Laser alignment of 2-aminopyrimidine at 30 GW/cm²

Treat 2-aminopyrimidine (SMILES Nc1ncccn1) as a rigid rotor with polarizabilities 14.1, 10.72 and 6.08 Å³ along its principal axes of inertia a, b and c (B3LYP/def2-SVPD), in a linearly polarized, nonresonant laser. With no angular momentum about the polarization, a state is a function of the polarization's direction n = (x, y, z) in that frame. In GHz, with L = −i n×∇ on the unit sphere, rounded rotational constants, a coupling of 0.3163 per Å³·GW/cm² and an isotropic shift dropped,

H = 5.95 L_x² + 2.87 L_y² + 1.94 L_z² − 76.1x² − 44y².

Ignoring nuclear spin, bound the ground level E, the distance δ to the lowest level that is odd under n → −n, and the alignment ⟨x²⟩. All claims are about this model, not about experiment.

Bounds, including derived ones, are rounded outwards (lower ones down, upper ones up). Percentages come from the printed numbers.

Write X = x², Y = y² and Z = z², so that X + Y + Z = 1. Since ‖(iL_x − w·yz)ψ‖² ≥ 0, L_x² ≥ w(Z − Y) − w²YZ for any real w, and cyclically for the other axes. The choices w = (−1.06, 4.47, −3.59) give

5.95 L_x² ≥ −6.307(Z − Y) − 6.68542YZ,
2.87 L_y² ≥ 12.8289(X − Z) − 57.345183ZX,
1.94 L_z² ≥ −6.9646(Y − X) − 25.002914XY,

so H ≥ U ≈ −56.307X − 44.658Y − 19.136Z − 6.685YZ − 57.345ZX − 25.003XY. A quadratic on a triangle is lowest at a corner, or at a stationary point of an edge or of the inside. The corners give −56.307, −44.658 and −19.136, and the stationary points −58.081 at (0.824, 0, 0.176) and −58.090 at (0.733, 0.267, 0). Hence E ≥ −58.09, where the potential alone gives −76.1.

The table shows what each square is worth, with the other w's optimized again. If the w's add to zero, U is the local energy of the exponential of a quadratic form, as in Barta's method. Slack is the distance to the best upper bound below, −56.081214381, relative to the zero-point energy 20.0.

choice | bound | slack
all three free | −58.09 | 10%
sum zero: (−0.96, 4.5, −3.54) | −58.12 | 10%
without 5.95 L_x² | −58.38 | 11%
without 2.87 L_y² | −66.6 | 53%
without 1.94 L_z² | −61.78 | 28%

Here the third free parameter gains almost nothing over Barta's form.

From above, |x|³ has ⟨x²⟩ = 7/9 and energy 4.81·9/5 − 76.1·7/9 − 44/9, so E ≤ −55.41, too high by 3.4% of the zero-point energy. To converge, keep the spherical harmonics of one parity up to degree J (Ritz's upper bound), and among the rest replace the potential by −76.1. That lowers H and leaves only degree J + 2 coupled, while higher degrees lie above 1.94(J + 4)(J + 5) − 76.1.

J (even, odd) | E | odd level | δ | time
0, 1 | [−72, −40] | [−63, −49] | [−23, 23] | 10 ms
2, 3 | [−57.7, −54.3] | [−56.16, −55.57] | [−1.9, 2.2] | 10 ms
4, 5 | [−56.102, −56.023] | [−55.9519, −55.9430] | [0.071, 0.159] | 10 ms
6, 7 | [−56.08134, −56.08059] | [−55.950132, −55.950077] | [0.13045, 0.13127] | 20 ms
8, 9 | [−56.0812148, −56.0812116] | [−55.95012418, −55.95012401] | [0.131087, 0.131091] | 30 ms
10, 11 | [−56.081214391, −56.081214381] | [−55.950124163, −55.950124159] | [0.131090, 0.131091] | 40 ms

This passes the three squares at J = 2. Without the laser δ would be 4.81, so it is now 0.027 of that. E is concave in the coefficient 76.1 of −x², with slope −⟨x²⟩. It is at least −55.463 at 75.3 and −56.7014 at 76.9, and at most −56.0812 midway. So (−55.463 + 56.0812)/0.8 ≤ ⟨x²⟩ ≤ (−56.0812 + 56.7014)/0.8, and the a axis of 2-aminopyrimidine has 0.7727 ≤ ⟨x²⟩ ≤ 0.7753. The last Ritz state has means (0.774, 0.126, 0.1) for (X, Y, Z), uncertified.

Gaps and ratios use the printed bounds unless stated. Intermediate decimals and uncertified values are each rounded from full precision.